Ground state of a quantum graph with two independent loops and two Dirichlet ends

The wires are BD, FG, DO of length 1; AB, AC, AD, BE, EF, EH, FH, HO of length 2. On each, the Hamiltonian is −d²/dx². At an end marked O, ψ = 0. At the vertices A to H, ψ is continuous and its outgoing slopes add up to zero. Bound the lowest level λ₁.

Bounds are rounded outwards (lower ones down, upper ones up), and the tabulated energies are rounded up. Gaps come from the printed bounds.

The total length is 19, and cutting AC or FG would isolate a part from O, so rearrangement onto an interval with one free end gives λ₁ ≥ π²/1444 ≥ 0.00683.

The torsion function w solves −w″ = 1. Its vertex values, named after the vertices, obey Σ(own − neighbour's)/ℓ = Σℓ/2, summed over a vertex's wires, of lengths ℓ:

3A − B − C − D = 6
−A + 4B − 2D − E = 5
−A + C = 2
−A − 2B + 5D = 4
−B + 3E − F − H = 6
−E + 4F − 2G − H = 5
−2F + 2G = 1
−E − F + 3H = 6

So (A, B, C, D, E, F, G, H) = (3560, 3232, 3988, 2176, 3946, 4184, 4291, 3138)/214.

wire | ℓ | w, with x from the first end | maximum | ∫w | ∫w²
AB | 2 | 1780/107 + 25x/107 − x²/2 | 16.66 at x = 25/107 | 32.40 | 525.48
AC | 2 | 1780/107 + 2x − x²/2 | 18.64 at C | 35.94 | 646.47
AD | 2 | 1780/107 − 239x/107 − x²/2 | 16.64 at A | 27.47 | 384.33
BD | 1 | 1616/107 − 949x/214 − x²/2 | 15.10 at B | 12.72 | 163.80
BE | 2 | 1616/107 + 571x/214 − x²/2 | 18.44 at E | 34.21 | 587.02
EF | 2 | 1973/107 + 333x/214 − x²/2 | 19.65 at x = 333/214 | 38.66 | 747.44
EH | 2 | 1973/107 − 95x/107 − x²/2 | 18.44 at E | 33.77 | 572.61
FG | 1 | 2092/107 + x − x²/2 | 20.05 at G | 19.88 | 395.42
FH | 2 | 2092/107 − 309x/214 − x²/2 | 19.55 at F | 34.88 | 612.39
DO | 1 | 1088/107 − 2069x/214 − x²/2 | 10.17 at D | 5.17 | 35.32
HO | 2 | 1569/107 − 1355x/214 − x²/2 | 14.66 at H | 15.33 | 153.39

For a positive function, the least value of −w″/w is a lower bound (Barta), so λ₁ ≥ 1/max w ≥ 0.04987. As a trial state, w gives λ₁ ≤ ∫w/∫w² ≈ 290.43/4823.7, at most 0.06021.

A bound on λ₂ comes from the trace of the Green function. Between vertices it is the inverse R of the conductance matrix, and 107R has the lower triangle

A: 206
B: 112 144
C: 206 112 420
D: 86 80 86 92
E: 70 90 70 50 190
F: 56 72 56 40 152 250
G: 56 72 56 40 152 250 357
H: 42 54 42 30 114 134 134 154

Setting ψ = 0 at all vertices lowers no level, and reduces Σ1/λₙ by T = Σℓ(Rᵤᵤ + Rᵤᵥ + Rᵥᵥ)/3 = (924 + 1664 + 768 + 316 + 848 + 1184 + 916 + 857 + 1076 + 92 + 308)/321 = 8953/321. It leaves the lowest levels π²/4 and π²/4. So 1/λ₁ ≤ T + 4/π², or λ₁ ≥ 0.03534, and 1/λ₂ ≤ T + 8/π² − 1/0.06021, or λ₂ ≥ 0.0826.

With more digits, the energy of w is 290.431/4823.67 ≈ 0.06021, and its variance is 19/4823.67 − 0.06021² ≈ 0.0003137. Temple's bound is 0.06021 − 0.0003137/(0.0826 − 0.06021), so λ₁ ≥ 0.04619, no better than Barta's 0.04987. Each further step solves −v″ = w and replaces w by v. The table gives its energy and variance, and Temple's bound both with λ₂ ≥ 0.0826 and with λ₂ ≥ 0.137, which an exact count of levels proves.

step | upper | variance | lower, with 0.0826 | with 0.137 | smaller gap/upper | time so far
1 | 0.06021 | 0.0003137 | 0.04619 | 0.05612 | 6.8% | <1 ms
2 | 0.05996467 | 1.901×10⁻⁶ | 0.059880 | 0.059939 | 0.043% | 2 ms
3 | 0.0599505 | 2.47×10⁻⁷ | 0.0599395 | 0.0599472 | 0.0055% | 4 ms
4 | 0.0599479228 | 4.605×10⁻⁸ | 0.05994588 | 0.05994732 | 0.0010% | 6 ms